Casimir inequalities for the spin-3/2 Heisenberg J₁–J₃ chain

Each site n ∈ ℤ has a spin Sₙ of length 3/2 (ħ = 1), and

H = Σₙ [Sₙ·Sₙ₊₁ + Sₙ·Sₙ₊₃].

Bound the ground-state energy per site, e, in exact rationals by adding angular momenta.

Bounds are rounded outwards (lower ones down, upper ones up). The gap and percentages come from the printed bounds, and the one after “at most” is rounded up.

Averaged over n, let x = ⟨Sₙ·Sₙ₊₁⟩ and y = ⟨Sₙ·Sₙ₊₃⟩, so that e = x + y. A block here is two groups of spins, with one coupling inside each and one between them. The pairs in a group of total length A add up to [A(A + 1) − Σs(s + 1)]/2, and groups of lengths A ≥ B have a scalar product in [−B(A + 1), AB]. A block's lowest level is a linear inequality on the means, and a linear program combines these.

Single bonds give x ≥ −15/4 and y ≥ −15/4, so e ≥ −15/4 − 15/4 = −15/2 = −7.5.

Blocks of three spins:
- S₁·(S₂ + S₄) ≥ −3/2×(3 + 1), so x + y ≥ −6 (the last optimum had −15/2).
Then e = (x + y) ≥ −6. An optimal point is x = −3, y = −3.

Blocks of four spins:
- S₂·(S₁ + S₃ + S₅) ≥ −3/2×(9/2 + 1), so 2x + y ≥ −33/4 (was −9).
- S₄·(S₁ + S₃ + S₇) ≥ −3/2×(9/2 + 1), so x + 2y ≥ −33/4 (was −9).
Then e = (1/3)(2x + y) + (1/3)(x + 2y) ≥ −11/4 − 11/4 = −11/2 = −5.5. An optimal point is x = −11/4, y = −11/4.

Blocks of five spins:
- S₄·(S₁ + S₃ + S₅ + S₇) ≥ −3/2×(6 + 1), so x + y ≥ −21/4 (was −11/2).
Then e = (x + y) ≥ −21/4 = −5.25. An optimal point is x = −3, y = −9/4. Such blocks of six gain nothing in x and y alone.

All two-group blocks of up to six among seven consecutive spins, with 6 unknowns, stay at −21/4.

From above, take products of blocks in which two groups at full length are coupled to their least total spin. The projection theorem gives the moments, and a bond between blocks has their product. Periods of 1, 2, 3, 4 and 6 sites were searched.
- Single spins, repeated every two sites: point S₁ up and S₂ down. Then x = −9/4 and y = −9/4, so e ≤ −9/2 = −4.5.
- Pairs: nothing lower was found.
- Up to four spins: nothing lower was found.

Numerically, locally translation-invariant density matrices on 5 spins certify e ≥ −5.582 (0.5 s), and a matrix-product state of bond dimension 32 certifies e ≤ −5.041 (2 s). The gap between the rational bounds −21/4 and −9/2 is 0.750, about 15% of |e| ≈ 5.041. By the numerical bounds, the rational lower bound's own error is at most 28% of that gap.

The matrix-product state has x = −2.560 and y = −2.482 (uncertified).

With coupling J on the y bonds, e = x + Jy. Other blocks then matter too:
- S₂·(S₁ + S₃) ≥ −3/2×(3 + 1), so x ≥ −3.
- S₄·(S₁ + S₇) ≥ −3/2×(3 + 1), so y ≥ −3.

J | optimal x, y | e ≥
0 to 1 | −3, −9/4 | −3 − (9/4)J
1 to 4 | −9/4, −3 | −9/4 − 3J